Rydberg blockade on a 23-site patch of the triangular lattice, at detuning Δ = −1

23 atoms sit on a triangular grid of spacing 1:
 1   2   3   4   5
   6   7   8   9
10  11  12  13  14
  15  16  17  18
19  20  21  22  23
A radius of 1.3 blockades 50 pairs. No such pair may be doubly excited. In units of half the Rabi frequency, H = −Σ σˣᵢ − Δk on the allowed configurations, where k counts excited atoms and Δ = −1. Bound the lowest energy E₀.

Bounds, including those on Hψ/ψ, ⟨k⟩ and the cliques' levels, are rounded outwards (lower ones down, upper ones up). Widths come from the printed bounds.

Keeping the blockade only inside the cliques {1,2,6}, {3,7,8}, {4,5,9}, {10,11,15}, {12,13,17}, {14}, {16,20,21}, {18,22,23}, {19} enlarges the space, which can only lower the energy. Each clique is then a superatom whose drive grows as √size, with lowest level −(−1 + √(1 + 4×3))/2 > −1.303 and −(−1 + √(1 + 4×1))/2 > −0.619, so E₀ ≥ −7×1.303 − 2×0.619 = −10.359.

Off-diagonal elements are ≤ 0, so E₀ ≥ min Hψ/ψ for any ψ > 0 (Barta). The N(k) configurations with k excitations leave at most F(k) atoms free to be excited. Take ψ = 0.46ᵏ. Then Hψ/ψ (last column) is lowest for an excited set that leaves the most free:
k | N | such a set | its free atoms | F | −k/0.46 + k − 0.46F ≥
0 | 1 | {} | {1…23} | 23 | −10.58
1 | 23 | {1} | {3,4,5,7…23} | 20 | −10.38
2 | 203 | {1,5} | {3,7,8,10…23} | 17 | −10.17
3 | 884 | {1,10,19} | {3,4,5,7,8,9,12,13,14,16,17,18,21,22,23} | 15 | −10.43
4 | 2039 | {1,5,10,19} | {3,7,8,12,13,14,16,17,18,21,22,23} | 12 | −10.22
5 | 2510 | {1,3,5,10,19} | {12,13,14,16,17,18,21,22,23} | 9 | −10.01
6 | 1610 | {1,5,10,14,19,23} | {3,7,8,12,16,17,21} | 7 | −10.27
7 | 504 | {1,3,5,10,14,19,23} | {12,16,17,21} | 4 | −10.06
8 | 64 | {1,3,5,10,12,14,19,21} | {23} | 1 | −9.86
9 | 1 | {1,3,5,10,12,14,19,21,23} | {} | 0 | −10.57
So this ψ gives E₀ ≥ −10.58. From above, ψ = 0.4ᵏ weights the rows by N×0.16ᵏ, mostly k = 0 (6.6%), k = 1 (24.3%), k = 2 (34.4%), k = 3 (23.9%), k = 4 (8.8%) and k = 5 (1.7%). The unrounded weights give ⟨k⟩ ≥ 2.100, so E₀ ≤ −(−1 + 2/0.4)⟨k⟩ ≤ −8.40.

Now let ψ be any function of k. Barta gives E₀ ≥ −10.27 if every ratio r(k) = ψ(k+1)/ψ(k) has F(k)r(k) ≤ 10.27 + k − k/r(k−1). Rounding each down:
  r(0) = 10.27/23 → 0.4465
  r(1) = (10.27 + 1 − 1/0.4465)/20 → 0.4515
  r(2) = (10.27 + 2 − 2/0.4515)/17 → 0.4611
  r(3) = (10.27 + 3 − 3/0.4611)/15 → 0.4509
  r(4) = (10.27 + 4 − 4/0.4509)/12 → 0.4499
  r(5) = (10.27 + 5 − 5/0.4499)/9 → 0.4618
  r(6) = (10.27 + 6 − 6/0.4618)/7 → 0.4681
  r(7) = (10.27 + 7 − 7/0.4681)/4 → 0.5789
  r(8) = (10.27 + 8 − 8/0.5789)/1 → 4.4506
and finally 10.27 + 9 − 9/4.4506 ≈ 17 ≥ 0. This is a tridiagonal eigenproblem with squared off-diagonals (k+1)F(k) = 23, 40, 51, 60, 60, 54, 49, 32, 9. Rayleigh's upper bound replaces F(k) by its mean (k+1)N(k+1)/N(k), giving 23, 2²×203/23 ≈ 35.3, 3²×884/203 ≈ 39.2, 4²×2039/884 ≈ 36.9, 5²×2510/2039 ≈ 30.8, 6²×1610/2510 ≈ 23.1, 7²×504/1610 ≈ 15.3, 8²×64/504 ≈ 8.13, 9²×1/64 ≈ 1.27.

Or each excited atom brings its own factor:
atoms | neighbours | factor | true occupation ≈
1, 5, 19, 23 | 1: {2,6} | 0.48 | 0.17
10, 14 | 10: {6,11,15} | 0.48 | 0.15
2, 4, 20, 22 | 2: {1,3,6,7} | 0.42 | 0.08
3, 21 | 3: {2,4,7,8} | 0.45 | 0.10
6, 9, 15, 18 | 6: {1,2,7,10,11} | 0.39 | 0.06
7, 8, 16, 17 | 7: {2,3,6,8,11,12} | 0.42 | 0.06
11, 13 | 11: {6,7,10,12,15,16} | 0.42 | 0.06
12 | 12: {7,8,11,13,16,17} | 0.45 | 0.08
Of the 7839 configurations, none is worse than the first of these three:
  {1,3,5,10,12,14,19,21,23} excited, none free: 9 − 6/0.48 − 3/0.45 ≥ −10.167
  {1,4,7,10,13,16,19,22} excited, none free: 8 − 3/0.48 − 5/0.42 ≥ −10.155
  {1,3,9,10,12,18,19,21} excited, none free: 8 − 3/0.48 − 3/0.45 − 2/0.39 ≥ −10.045
So E₀ ≥ −10.167, against −10.58 with one factor.

Barta's and Rayleigh's bounds, each optimized separately, with parameters counted after symmetry and widths relative to the 8.5517 that driving provably gains:
  ψ(k), from the two tridiagonal eigenvalues (9 parameters): [−10.2659, −8.4139], 22%
  a factor per excited atom (8 parameters): [−10.0273, −8.5373], 17%
  × a function of k (16 parameters, 0.3 s): [−9.2193, −8.5403], 7.9%
  × a factor per free atom (23 parameters, 0.4 s): [−8.6474, −8.5513], 1.1%
  × pair factors at distance 2 in the blockade graph (42 parameters, 2 s): [−8.5974, −8.5515], 0.54%
  eigenvector (all 7839 configurations): [−8.5518, −8.5517]

Eigenvectors also give E₀ ≥ −8.0361 at Δ = −1.25 and −9.1222 at −0.75. By concavity in Δ, the ground state's ⟨k⟩ lies between 4(8.5517 − 8.0361) = 2.0624 and 4(9.1222 − 8.5517) = 2.282.